Bound states of a network with ten attractive vertices and four leads

The wires are AB, BD, BE, DF, FG, FH, HJ, JK of length 1; AC, CK, GI of length 2. Half-infinite leads start at A, G, H and K. A continuous ψ has the energy ∫ψ′² + Σαψ(vertex)², with α = −2 at A, B, C, D, E, G, H, I, J and K; α = 0 at F. Count the levels λ = −κ² below the continuum, and bound them.

Bounds on λ and κ are rounded outwards (lower ones down, upper ones up), and for the supersolution κ coth κℓ is rounded down and κ/sinh κℓ up. Percentages and factors come from the printed bounds, and are rounded up.

For given vertex values, named after the vertices, the least energy is approached with ψ linear on the wires and nearly constant on the leads:

−A²/2 + B² − C² − E² + 3F² − G²/2 − 3I²/2 − K²/2 − 2AB − AC − 2BD − 2BE − CK − 2DF − 2FG − 2FH − GI − 2HJ − 2JK
= −(E + B)² − (3/2)(I + G/3)² − (1/3)(G + 3F)² − (1/2)(A + 2B + C)² + 4(B + C/4 − D/4)² − (3/4)(C − D/3 + 2K/3)² − (1/6)(D + 6F + K)² + 12(F − H/12 + K/12)² − (1/12)(H + 12J − K)² + 12(J − K/6)² − (1/3)K².

With eight negative squares, there are exactly eight negative levels.

Cutting every wire at its midpoint lowers all levels, and forcing ψ = 0 at a vertex's neighbours raises the lowest. Either way, each attractive vertex is left at the centre of a star, whose κ solves one equation.

vertex | cut star | pinned star
A, G, K | κ[1 + tanh(κ/2) + tanh(κ)] = 2, κ ≤ 0.926 | κ[1 + coth(κ) + coth(2κ)] = 2, κ ≥ 0.368
B | κ[3 tanh(κ/2)] = 2, κ ≤ 1.223 | unbound: Σ1/ℓ = 3 ≥ 2
C | κ[2 tanh(κ)] = 2, κ ≤ 1.2 | κ[2 coth(2κ)] = 2, κ ≥ 0.957
D, J | κ[2 tanh(κ/2)] = 2, κ ≤ 1.544 | unbound: Σ1/ℓ = 2 ≥ 2
E | κ[tanh(κ/2)] = 2, κ ≤ 2.4 | κ[coth(κ)] = 2, κ ≥ 1.91
H | κ[1 + 2 tanh(κ/2)] = 2, κ ≤ 1.028 | unbound: Σ1/ℓ = 2 ≥ 2
I | κ[tanh(κ)] = 2, κ ≤ 2.066 | κ[coth(2κ)] = 2, κ ≥ 1.99

So −5.76 ≤ λ₁ ≤ −3.96.

For given vertex values, the least energy plus κ²∫ψ² is a quadratic form. Its matrix Q has the diagonal α + κ×(leads) + Σκ coth κℓ and the off-diagonals −κ/sinh κℓ. At κ = 2.01, (κ coth κℓ, κ/sinh κℓ) is (2.083, 0.549) for ℓ = 1; (2.011, 0.073) for ℓ = 2. Rounded down and applied to (1, 3, 1, 2, 20, 1, 1, 1, 7, 1, 1), Q gives

A: 4.104×1 − 0.549×3 − 0.073×1 = 2.384
B: 4.249×3 − 0.549×(1 + 2 + 20) = 0.12
C: 2.022×1 − 0.073×(1 + 1) = 1.876
D: 2.166×2 − 0.549×(3 + 1) = 2.136
E: 0.083×20 − 0.549×3 = 0.013
F: 6.249×1 − 0.549×(2 + 1 + 1) = 4.053
G: 4.104×1 − 0.549×1 − 0.073×7 = 3.044
H: 4.176×1 − 0.549×(1 + 1) = 3.078
I: 0.011×7 − 0.073×1 = 0.004
J: 2.166×1 − 0.549×(1 + 1) = 1.068
K: 4.104×1 − 0.073×1 − 0.549×1 = 3.482

Such a positive vector with no negative row (a supersolution) makes Q positive semidefinite, so λ₁ ≥ −4.0401. In general Q has one negative pivot for each level below −κ². Take the pivots from A to K.

At κ = 2.002 they are 4.08, 4.15, 2.01, 2.08, 0.00080, 5.62, 4.03, 4.10, 0.0020, 2.08, 3.93, and at 2.001 the negative one is E's −0.00022, so −4.0081 ≤ λ₁ ≤ −4.0040.
At κ = 2 they are 4.08, 4.15, 2.00, 2.08, −0.0012, 6.38, 4.03, 4.10, 8.8×10⁻⁶, 2.07, 3.93, and at 1.999 the negative ones are E's −0.0023 and I's −0.00099, so −4.0000 ≤ λ₂ ≤ −3.9960.
At κ = 1.149 they are 1.73, 1.84, 0.307, 0.447, −1.26, 3.10, 1.52, 1.72, −0.864, 0.430, 0.0093, and at 1.148 the negative ones are E's −1.3, I's −0.87 and K's −0.0045, so −1.3203 ≤ λ₃ ≤ −1.3179.
At κ = 0.992 they are 1.33, 1.38, −0.021, 0.677, −0.637, 2.86, 1.08, 1.29, −1.04, 0.056, 0.098, and at 0.991 the negative ones are C's −0.023, E's −0.68, I's −1.0 and K's −0.61, so −0.9841 ≤ λ₄ ≤ −0.9820.
At κ = 0.942 they are 1.21, 1.22, −0.134, 0.110, −3.01, 1.18, 0.574, 0.168, −1.79, −2.35, 0.019, and at 0.941 the negative ones are C's −0.14, E's −3.1, I's −2.3, J's −3.2 and K's −0.056, so −0.8874 ≤ λ₅ ≤ −0.8854.
At κ = 0.459 they are 0.161, −4.57, −0.422, 1.06, −0.810, 3.20, −0.130, 0.959, −0.900, 0.242, 0.101, and at 0.458 the negative ones are B's −4.6, C's −0.42, E's −0.81, G's −0.13, I's −0.91 and K's −0.024, so −0.21069 ≤ λ₆ ≤ −0.20976.
At κ = 0.272 they are −0.155, 7.37, −0.690, 0.156, −0.942, −2.68, 0.209, 0.051, −16.0, −2.98, 0.0050, and at 0.271 the negative ones are A's −0.16, C's −0.69, E's −0.94, F's −2.8, I's −23, J's −3.0 and K's −0.0045, so −0.07399 ≤ λ₇ ≤ −0.07344.
At κ = 0.115 they are −0.372, 3.69, −0.801, −0.10, −0.986, 14.2, −0.442, 0.065, −1.03, −13.9, 0.0011, and at 0.114 the negative ones are A's −0.37, C's −0.80, D's −0.10, E's −0.99, G's −0.44, I's −1.0, J's −14 and K's −0.0027, so −0.01323 ≤ λ₈ ≤ −0.01299.

Against those upper bounds, κ² of the deepest cut stars overstates the binding energies by at most 44%, 6.9%, 81%, a factor of 2.5, 69%, a factor of 6.9, a factor of 15 and a factor of 67, and the supersolution, with κ set just above the numerical ground state's, overstates the first by at most 0.91%.

With R the inverse of the zero-energy form's matrix, changing one α by −1/Rᵥᵥ makes that form singular, and a level passes through zero.

vertex | α | Rᵥᵥ | the count becomes
A | −2 | −3 | 7 for α ≥ −5/3
B | −2 | 0 | 8 for every α
C | −2 | −3 | 7 for α ≥ −5/3
D | −2 | −3 | 7 for α ≥ −5/3
E | −2 | −1 | 7 for α ≥ −1
F | 0 | 0 | 8 for every α
G | −2 | −3 | 7 for α ≥ −5/3
H | −2 | −3 | 7 for α ≥ −5/3
I | −2 | −1 | 7 for α ≥ −1
J | −2 | 0 | 8 for every α
K | −2 | −3 | 7 for α ≥ −5/3